Onsager's bound for 37 line charges in a round harmonic trap

37 classical line charges (or point vortices) move in a plane: 20 of kind A (charge q = 1), 15 of kind B (charge q = 2) and 2 of kind C (charge q = 6). A pair at distance r has the energy −qq′ ln r, and the trap gives each particle qρ²/2, where ρ is its distance from the centre. Enclose the lowest energy E₀.

Bounds are rounded outwards (lower ones down, upper ones up). Gaps come from the printed bounds.

Onsager's idea is to smear each charge over a disc of radius a. By Newton's theorem that can only lower the repulsions, and it adds the self-energy q²(1/8 − ½ ln a). The result is a charged fluid, whose energy is convex in its density, so it can't lie below the fluid's equilibrium.

The fluid. A layer that encloses the charge y balances at ρ² = y, and adds (y/2)(1 − ln y) per unit charge, whose integral is y²(3/8 − ¼ ln y). Here y runs from 0 to 62, so ρ runs from 0 to 7.874 and the energy is −2524.6761.

Smearing also raises a particle's trap energy by (1/4)qa². The two costs are least at a² = q, when the disc has the fluid's density, and then total q²(3/8 − ½ ln a). The table uses the unrounded a.
kind | a | cost each | cost in all
A | 1 | 0.375 | 7.5000
B | 1.4142 | 0.806853 | 12.1028
C | 2.4495 | −2.625835 | −5.2517
Subtracting 14.3511 gives E₀ ≥ −2539.028.

The best of 300 numerical descents gives −2539.028 ≤ E₀ ≤ −2538.701. Its particles lie at these ρ:
kind | fluid | crystal | 2a | median distance to the nearest particle of any kind
A | 0.00–7.87 | 1 at 1.53, 1 at 2.76, 1 at 4.66, 3 at 5.07–5.38, 14 at 6.88–7.15 | 2.00 | 1.77
B | 0.00–7.87 | 1 at 2.43, 2 at 3.99, 1 at 4.54, 4 at 4.89–4.99, 7 at 6.58–6.70 | 2.83 | 2.19
C | 0.00–7.87 | 1 at 1.80, 1 at 3.83 | 4.90 | 3.15

Overlapping discs account for 13.0% of the gap (uncertified, from unrounded values): 15 AA pairs within 2.00, the closest at 1.73 (2.1%); 24 AB pairs within 2.41, the closest at 2.09 (3.5%); 8 AC pairs within 3.45, the closest at 3.09 (1.6%); 18 BB pairs within 2.83, the closest at 2.49 (4.3%); 6 BC pairs within 3.86, the closest at 3.56 (1.3%) and 1 CC pair within 4.90, the closest at 4.68 (0.2%). The rest is the smeared crystal's energy above the fluid's. Relative to Σq² = 152, the gap is 0.22%. Other shapes, each at its best size, do no better:
smearing | lower bound | gap
hollow rings | −2546.37 | 5.0%
Gaussian clouds | −2541.97 | 2.2%
discs of one radius, 1.566 | −2547.60 | 5.9%